Second-order bounds on the valence population of C in quartet MgC⁺

MgC⁺ has a bond of 2.00 Å, with z pointing from Mg to C. Ĥ is the Coulomb Hamiltonian of 5 electrons (12 more are frozen) in 8 orbitals: 5σ² 6σ¹ 2π² of Hartree–Fock (ROHF) in cc-pVTZ, and the 4 virtual combinations closest to the ANO-RCC-MB space. Its rounded integrals define a finite-basis problem, not the continuum one. Energies are in Eh, with totals counted from E(ROHF) = −237.086 Eh. The spin-averaged Fock levels are 5σ −0.864 (75% on C), 6σ −0.343 (88% on C), 2π −0.285 (92% on C), 7σ −0.227 (91% on Mg), 3π −0.098 (92% on Mg) and 8σ 0.081 (72% on Mg). Percentages are uncertified weights of orbitals on atoms and, below, of vectors in excitations i → a of the ROHF determinant (only the largest are listed).

ψ is the lowest of 144 ⁴A₂ states (in C₂v), and A is the valence population of C, the number of electrons in its atomic orbitals. Operators are projected on these states. Atomic orbitals are the valence ANO-RCC-MB functions, projected on the active orbitals and Löwdin-orthogonalized. Enclose ⟨A⟩ in ψ with a width quadratic in the error of the trial states φ: Ritz vectors in the Hartree–Fock determinant's Krylov spaces. A sharp floor under the second level may be used. Bounds are rounded outwards. Widths are taken from the printed bounds; other table entries, intermediate steps and diagnostics use unrounded values.

As exceptions, shares of the width and ratios quoted in the text come from the printed numbers. The bound s on the sine of φ's angle to ψ is rounded up.

The one-electron matrix of A has the rounded eigenvalues 0 (×4), 1 (×4). Filling the unrounded ones from either end with 4 up spins and 1 down spin gives A₋ = 0 ≤ A ≤ A₊ = 5. The second ⁴A₂ level (75% 6σ → 7σ), rounded down, is β = 0.099. A verified Cholesky factorization of Ĥ − β plus a rank-one term proves that only ψ lies below it (this step needs the whole matrix, and is not timed below). Let E and a be the means in φ, r = (Ĥ − E)φ, σ = ‖r‖ and f = (A − a)φ. By Temple and Eckart, the sine of φ's angle to ψ is at most s = σ/√(σ² + (β − E)²).

For x ⊥ φ, subtracting [Ĥ, |x⟩⟨φ| − |φ⟩⟨x|] from A leaves ⟨A⟩ unchanged since ψ is an eigenstate (the hypervirial theorem). In φ, the mean becomes a′ = a − 2⟨r, x⟩ and the spread ρ = ‖f − Kx‖, where K is Ĥ − E projected off φ. Splitting ψ along and across φ then puts ⟨A⟩ between a′ ∓ 2sρ + s²(A∓ − a′ ∓ 2σ‖x‖), and solving Kx ≈ f removes the term linear in s.

Krylov 8 has E = −0.0232 and σ = 0.008134, so s = 0.008134/√(0.008134² + 0.1222²) ≈ 0.0665. It has a = 4.1266, ‖f‖ = 0.6818 and ⟨r, f⟩ = −0.000274. On f, K has mean 0.52691 and root mean square 0.58230, so the best multiple is x = (0.52691/0.58230²) f = 1.55 f, with ρ = 0.6818×√(1 − (0.52691/0.58230)²) ≈ 0.290. With x minimizing ρ among m vectors f, Kf, …:
m | ms | ρ | ‖x‖ | a′ | 2sρ | lower | upper
0 | – | 0.682 | 0 | 4.1266 | 0.0906 | 4.01 | 4.23
1 | 0.7 | 0.290 | 1.06 | 4.1274 | 0.0385 | 4.070 | 4.170
2 | 2 | 0.218 | 1.31 | 4.1266 | 0.0290 | 4.079 | 4.160
4 | 4 | 0.104 | 1.77 | 4.1257 | 0.0138 | 4.093 | 4.144
8 | 6 | 0.0316 | 2.06 | 4.1237 | 0.00420 | 4.101 | 4.132
16 | 8 | 0.000950 | 2.14 | 4.1228 | 0.000126 | 4.104 | 4.127

At m = 16 the bounds are 4.1228 − 0.000126 − 0.00441×(4.123 + 0.035) and 4.1228 + 0.000126 + 0.00441×(0.877 + 0.035). The two terms in ρ are then 1.1% of the width, against 82% at m = 0. The last x is 43% 6σ → 7σ, 29% 2π → 3π and 9.5% 5σ → 8σ, and its largest contributions to a′ − a are −0.0055 (6σ → 7σ), 0.0010 (2π → 3π) and 0.00099 (5σ → 8σ).

Diagonalization gives 4.122601, from which these errors are counted. Each row uses the first m within 15% of its best width (before clipping to A's range), and the last column divides its width by 0.106, the distance from ROHF's 4.229 to the uncertified true 4.123 (A₋ or A₊ marks a bound no better than that):
φ | dimension | σ | s | error of a | of the last a′ | width at m = 0 | m used | lower | upper | relative width
ROHF | 1 | 0.132 | 0.801 | 0.11 | −0.0056 | 4.8 | 2 | 0.8 | A₊ | 40
Krylov 2 | 2 | 0.0613 | 0.464 | 0.089 | 0.0011 | 2.4 | 8 | 3.1 | 4.5 | 13
Krylov 4 | 4 | 0.0271 | 0.218 | 0.046 | 0.0018 | 0.84 | 8 | 3.91 | 4.19 | 2.6
Krylov 6 | 6 | 0.0135 | 0.111 | 0.017 | 0.00059 | 0.37 | 16 | 4.072 | 4.135 | 0.59
Krylov 8 | 8 | 0.00813 | 0.0665 | 0.0040 | 0.00017 | 0.22 | 16 | 4.104 | 4.127 | 0.22
Krylov 12 | 12 | 0.00202 | 0.0166 | 0.00053 | 1.0×10⁻⁵ | 0.047 | 16 | 4.1214 | 4.1229 | 0.014
Krylov 16 | 16 | 0.000279 | 0.00229 | −4.6×10⁻⁵ | 1.9×10⁻⁷ | 0.0063 | 32 | 4.122579 | 4.122606 | 0.00025

From Krylov 2 to Krylov 16, s falls 200-fold, the plain width 380-fold and the corrected one 52000-fold. The ROHF value, 4.2293891, is first excluded by Krylov 4, and Krylov 16 proves that correlation in this space lowers ⟨A⟩ by 0.106783 to 0.106811. The net charge on C, 4 − ⟨A⟩, lies in [−0.122606, −0.122579]. Of the uncertified shift, −0.106, changes of occupation (chiefly 5σ −0.034, 2π −0.017, 7σ +0.022, 3π +0.025 and 8σ +0.017) supply −0.043. The other −0.063 is off-diagonal, A_pq times the density matrix, with its largest terms from 2π–3π (4×0.264×(−0.0310) ≈ −0.033) and 6σ–7σ (2×0.254×(−0.0617) ≈ −0.031).

Changing Mg–C from 2.00 Å, with new orbitals, Krylov 16 gives:
Mg–C | ROHF | range | s | m | ρ | a′ | lower | upper
1.70 Å | 4.26 | [0, 5] | 0.00088 | 32 | 1.4×10⁻⁹ | 4.1801739 | 4.1801706 | 4.1801746
2.30 Å | 4.14 | [0, 5] | 0.0033 | 32 | 3.6×10⁻⁸ | 4.032953 | 4.032911 | 4.032963
2.70 Å | 3.93 | [0, 5] | 0.0057 | 16 | 0.00065 | 3.91884 | 3.91870 | 3.91889
3.20 Å | 3.95 | [0, 5] | 0.0023 | 16 | 0.00038 | 3.941395 | 3.941374 | 3.941402

So ⟨A⟩ is lower at 2.70 Å than at any other value shown.